Order of two Bloch levels at Γ in a simple cubic lattice with space group P4₃32

A particle in the infinite continuum has H = −∇² + V, with

V = 0.6 C₁ − 0.3 C₂
C₁ = cos x cos y cos z + sin x sin y sin z
C₂ = cos 2x sin 2y sin z − sin 2x cos 2y cos z + cyclic

Lengths are in units of a/2π and energies of (2πħ/a)²/2m, for a cube of side a. Reciprocal vectors G = (h, j, l) have integer entries, and |G|² = h² + j² + l².

At Bloch vector k = (0, 0, 0), sector A is even under (x, y, z) → (y + π/2, x + 3π/2, −z + 3π/2), and odd under (−x, y + π, −z + π). Sector B is even under (x + 3π/2, −z + 3π/2, y + π/2), and odd under (−x + π/2, −z + π/2, −y + π/2). Bound their lowest levels, E_A and E_B, and Δ = E_B − E_A. “+ cyclic” adds the two images, under x → y → z → x, of all the terms before it in its sum.

Bounds are rounded outwards (lower ones down, upper ones up), and each term in a sum's upper bound is rounded up. Percentages and bounds on Δ come from the printed numbers.

Term by term V ≥ −(0.6×2 + 0.3×6) = −3, and subdividing the cell proves V ≥ v = −0.915.

Sector A has symmetrized waves of kinetic energy 1, 2, 2, …, of which eleven are needed.

function | kinetic energy t | mean square
f₁ = sin x + cos y | 1 | 1
f₂ = cos x cos z + sin y sin z | 2 | 1/2
f₃ = cos 2x sin y sin z − cos x cos 2y cos z | 6 | 1/4
f₄ = sin 2x cos y cos z + sin x sin 2y sin z | 6 | 1/4
f₅ = sin x cos y sin 2z | 6 | 1/8
f₆ = cos 2x sin 2z − cos 2y sin 2z | 8 | 1/2
f₇ = cos 2x cos 2y sin 2z | 12 | 1/8
f₈ = cos 3x cos 2y cos z + cos 2x sin 3y sin z | 14 | 1/4
f₉ = sin 3x sin 2y sin z − sin 2x cos 3y cos z | 14 | 1/4
f₁₀ = sin 3x cos y sin 2z − sin x cos 3y sin 2z | 14 | 1/4
f₁₁ = cos 3x sin y cos 2z + cos x sin 3y cos 2z | 14 | 1/4

C₁f₁ = (1/2) f₂ − (1/2) f₃ + (1/2) f₄
C₂f₁ = (1/2) f₃ − (1/2) f₄ + f₅ − (1/2) f₆ − f₇ + (1/2) f₈ + (1/2) f₉ − (1/2) f₁₀ − (1/2) f₁₁
Vf₁ = 0.3 f₂ − 0.45 f₃ + 0.45 f₄ − 0.3 f₅ + 0.15 f₆ + 0.3 f₇ − 0.15 f₈ − 0.15 f₉ + 0.15 f₁₀ + 0.15 f₁₁

So f₁ has energy θ = 1, and squared couplings (after normalization) w₂ = 0.3²/2 = 0.045, w₃ = 0.45²/4 = 0.050625, w₄ = 0.45²/4 = 0.050625, w₅ = 0.3²/8 = 0.01125, w₆ = 0.15²/2 = 0.01125, w₇ = 0.3²/8 = 0.01125, w₈ = 0.15²/4 = 0.005625, w₉ = 0.15²/4 = 0.005625, w₁₀ = 0.15²/4 = 0.005625 and w₁₁ = 0.15²/4 = 0.005625. W = V − v is nonnegative with mean 0.915 in f₁, so Cauchy–Schwarz gives W ≥ |Wf₁⟩⟨Wf₁|/⟨f₁, Wf₁⟩ (Aronszajn). This rank-one term lifts the lowest level of −∇² + v from 0.085 to at least E, for any E between that and the next level, 1.085, at which Σ w/(t + v − E) ≤ 0.915²/(E − 0.085) − 0.915. At E = 0.82 the left side is 0.045/0.265 + 0.1125/4.265 + 0.01125/6.265 + 0.01125/10.265 + 0.0225/12.265 ≤ 0.170 + 0.027 + 0.002 + 0.002 + 0.002 = 0.203 and the right is at least 0.224, so E_A ≥ 0.82. V averages 0 in f₂, so f₁ + u f₂ has energy (1 + 0.3 u + u²)/(1 + 0.5 u²), and u = −0.29 gives E_A ≤ 0.96.

Sector B starts at t = 1, 2, 3, …, of which eleven are needed.

function | t | mean square
g₁ = sin y − cos z | 1 | 1
g₂ = cos x cos y − sin x sin z | 2 | 1/2
g₃ = cos 2x cos y sin z | 6 | 1/8
g₄ = sin x cos 2y sin z + cos x cos y cos 2z | 6 | 1/4
g₅ = cos x sin 2y cos z − sin x sin y sin 2z | 6 | 1/4
g₆ = sin 2x cos 2y + sin 2x cos 2z | 8 | 1/2
g₇ = cos 2x sin 2y sin 2z | 12 | 1/8
g₈ = sin 2x sin 3y cos z + sin 2x sin y cos 3z | 14 | 1/4
g₉ = cos 2x cos 3y sin z − cos 2x cos y sin 3z | 14 | 1/4
g₁₀ = cos x cos 3y cos 2z − sin x cos 2y sin 3z | 14 | 1/4
g₁₁ = sin x sin 3y sin 2z + cos x sin 2y cos 3z | 14 | 1/4

C₁g₁ = −(1/2) g₂ − (1/2) g₄ + (1/2) g₅
C₂g₁ = g₃ − (1/2) g₄ + (1/2) g₅ + (1/2) g₆ − g₇ − (1/2) g₈ − (1/2) g₉ + (1/2) g₁₀ + (1/2) g₁₁
Vg₁ = −0.3 g₂ − 0.3 g₃ − 0.15 g₄ + 0.15 g₅ − 0.15 g₆ + 0.3 g₇ + 0.15 g₈ + 0.15 g₉ − 0.15 g₁₀ − 0.15 g₁₁

Here θ = 1, and w₂ = 0.3²/2 = 0.045, w₃ = 0.3²/8 = 0.01125, w₄ = 0.15²/4 = 0.005625, w₅ = 0.15²/4 = 0.005625, w₆ = 0.15²/2 = 0.01125, w₇ = 0.3²/8 = 0.01125, w₈ = 0.15²/4 = 0.005625, w₉ = 0.15²/4 = 0.005625, w₁₀ = 0.15²/4 = 0.005625 and w₁₁ = 0.15²/4 = 0.005625. Now W has mean 0.915, and E = 0.83 lies between 0.085 and 1.085. The sum is 0.045/0.255 + 0.0225/4.255 + 0.01125/6.255 + 0.01125/10.255 + 0.0225/12.255 ≤ 0.177 + 0.006 + 0.002 + 0.002 + 0.002 = 0.189, against 0.915²/0.745 − 0.915 ≥ 0.208, so E_B ≥ 0.83. V averages 0 in g₂, so g₁ + u g₂ has energy (1 − 0.3 u + u²)/(1 + 0.5 u²), and u = 0.29 gives E_B ≤ 0.96.

So far −0.13 ≤ Δ ≤ 0.14, which leaves the order open. Now let P project on a sector's n functions of least kinetic energy, listed above or not. Ritz's upper bound ignores the rest. Schur's lower bound keeps the couplings to them, but lowers V to −0.915 among them. Aronszajn's lowers W = V + 0.915 ≥ 0 to WP(PWP)⁻¹PW, and also bounds the second level, which Temple's inequality needs.

sector | n | Ritz (upper) | Schur | Aronszajn | Temple | (upper − best lower)/splitting | time
A | 1 | 1.00 | 0.80 | 0.83 | −1.39 | 1050% | 5 ms
A | 3 | 0.957 | 0.925 | 0.926 | 0.796 | 192% | 5 ms
A | 8 | 0.957 | 0.925 | 0.926 | 0.803 | 192% | 6 ms
A | 20 | 0.9335 | 0.9304 | 0.9304 | 0.8996 | 19% | 7 ms
A | 44 | 0.930674 | 0.930639 | 0.930640 | 0.930065 | 0.21% | 13 ms
A | 102 | 0.93064153 | 0.93064135 | 0.93064135 | 0.93063531 | 0.0011% | 35 ms
B | 1 | 1.00 | 0.82 | 0.84 | 0.60 | 989% | 4 ms
B | 3 | 0.957 | 0.945 | 0.945 | 0.887 | 74% | 5 ms
B | 9 | 0.9515 | 0.9463 | 0.9464 | 0.9060 | 32% | 6 ms
B | 20 | 0.9497 | 0.9466 | 0.9466 | 0.9164 | 19% | 7 ms
B | 44 | 0.9468300 | 0.9468268 | 0.9468268 | 0.9467577 | 0.020% | 13 ms
B | 98 | 0.94682710 | 0.94682693 | 0.94682693 | 0.94682125 | 0.0011% | 34 ms

Hence 0.01618540 ≤ Δ ≤ 0.01618575, and A is lower. Among all the levels at this k (uncertified), E_A is shared by bands 2 to 4 and E_B is shared by bands 5 to 7.

First-order perturbation theory gives Δ = 0, missing the splitting. Second order gives 1 − 0.045/1 − 0.1125/5 − 0.01125/7 − 0.01125/11 − 0.0225/13 ≈ 0.92814 for A, which is provably too low, by about 15% of |Δ|. For B it gives 1 − 0.045/1 − 0.0225/5 − 0.01125/7 − 0.01125/11 − 0.0225/13 ≈ 0.94614, which is provably too low, by about 4.2% of |Δ|.

Against E_B ≈ 0.946827, at n = 9 the Ritz value, 0.951450, is 0.004623 too high and the Schur bound, 0.946361, is 0.000466 too low. The omitted part of the state has mean kinetic energy 11 and mean potential −0.06 (uncertified), where the bound assumes −0.915. Giving every omitted function the least of their kinetic energies, 8, makes the Schur bound 0.943686, which multiplies its error by 6.7. Using the floor −3 instead makes the Schur bound 0.944636, which multiplies its error by 4.7.